Random pinning in a harmonic edge-centred diamond lattice: the zero-point energy

Atoms of mass 1 (A) and 2 (B) on the infinite edge-centred diamond lattice (a B site divides each bond of a diamond lattice of A sites) have one displacement x each. An A site (1/3 of all) has 4 neighbours, and a B site has 2 neighbours. A bond costs ½K(x_i − x_j)², with K = 1, and each A site has a tether 2x². Independently, with probability 1/5, each tether has its stiffness multiplied by 4.
Bound the quantum ground-state energy per atom, e, with ħ = 1.

Bounds and ranges, including those in percent, are rounded outwards (lower ends down, upper ends up). Gaps and other percentages come from the printed bounds.

Let ξ = 1 or 4 be the factor on a tether's stiffness, so that ξ_k = ⟨ξᵏ⟩ = 1.6, 4, 13.6, 52. With D the force-constant matrix in mass-weighted coordinates, e = ½ tr √D per atom. This is 0.787567 to 0.787568 if every ξ = 1, and 1.071614 to 1.071615 if every ξ = 4. It is jointly concave in the ξ's and, as a trace norm, jointly convex in their square roots. By Jensen's inequality, the uniform crystal with ξ = 1.6 gives e ≤ 0.8576, and that with ξ = 1.44 = ⟨√ξ⟩² gives e ≥ 0.8399. Raising one ξ lowers D^(−1/2), and with it the slope of e in any other, so e is also concave in the probability. Two pure domains thus give e ≥ 4/5 × 0.787567 + 1/5 × 1.071614 ≥ 0.8443.

At most μ₀ = 1 mode per atom can have ω > 0. The moments μ_k = tr Dᵏ per atom are sums over closed walks on the atoms. Staying has the weight (4 + 4ξ)/m on A and 2/m on B, and stepping along a bond −K/m. Using one tether j times brings a factor ξ_j:
μ₁ = 2 + (4/3)ξ₁ = 62/15
μ₂ = 22/3 + (32/3)ξ₁ + (16/3)ξ₂ = 686/15
μ₃ = 32 + 72ξ₁ + 64ξ₂ + (64/3)ξ₃ = 2080/3
μ₄ = 436/3 + (1312/3)ξ₁ + (1664/3)ξ₂ + (1024/3)ξ₃ + (256/3)ξ₄ = 12143.2

Now 2e sums ω over the modes, and μ_k sums ω²ᵏ. By Hölder's inequality, e ≤ ½√(μ₀μ₁) ≤ 1.0166 and e ≥ ½√(μ₁³/μ₂) ≥ 0.6213. Polynomials that are nonnegative for ω ≥ 0 and have no odd power beyond ω, summed over the modes, do better:
(ω − 1.5)²(ω − 4)²(ω² + 11ω + 36.25) = ω⁶ − 42.5ω⁴ + 841.5625ω² − 1996.5ω + 1305 ≥ 0, so 3993e ≤ 1305μ₀ + 841.5625μ₁ − 42.5μ₂ + μ₃, or e ≤ 0.8849.
ω(ω − 3)²(ω − 4)²(61ω³ + 854ω² + 4309ω + 8232) = 61ω⁸ − 3194ω⁶ + 64621ω⁴ − 762480ω² + 1185408ω ≥ 0, so 2370816e ≥ 762480μ₁ − 64621μ₂ + 3194μ₃ − 61μ₄, or e ≥ 0.7044.

Such polynomials with n double roots need the moments up to μ_2n, and the best roots are Gauss nodes. The moments are exact, from an expansion in the fluctuations of ξ with the listed number of terms.
n | μ_2n/μ_(2n−1) | terms | e ≥ | e ≤ | gap/upper bound | seconds from n − 1 to n
2 | 17.5 | 25 | 0.722 | 0.882 | 18% | 0.001
3 | 19.6 | 59 | 0.8417 | 0.8452 | 0.41% | 0.001
4 | 20.0 | 135 | 0.84252 | 0.84462 | 0.25% | 0.001
5 | 20.1 | 301 | 0.84312 | 0.84446 | 0.16% | 0.002
6 | 20.1 | 642 | 0.844374 | 0.844413 | 0.0046% | 0.003
8 | 20.1 | 2688 | 0.844397 | 0.844409 | 0.0014% | 0.008
9 | 20.1 | 5502 | 0.844407 | 0.844409 | 0.00024% | 0.01
In all, 0.844407 ≤ e ≤ 0.844409.

The random mixture lies 0.003% to 0.004% above two pure domains. At other probabilities, with n = 15:
probability | μ₁ | μ₂ | e ≥ | e ≤ | excess over domains
0.1 | 56/15 | 518/15 | 0.815989 | 0.815990 | 0.001% to 0.003%
0.25 | 13/3 | 154/3 | 0.858615 | 0.858616 | 0.004% to 0.005%
0.5 | 16/3 | 238/3 | 0.929639 | 0.929640 | 0.005% to 0.006%
0.75 | 19/3 | 322/3 | 1.000639 | 1.000640 | 0.003% to 0.004%
0.9 | 104/15 | 1862/15 | 1.043227 | 1.043228 | 0.001% to 0.002%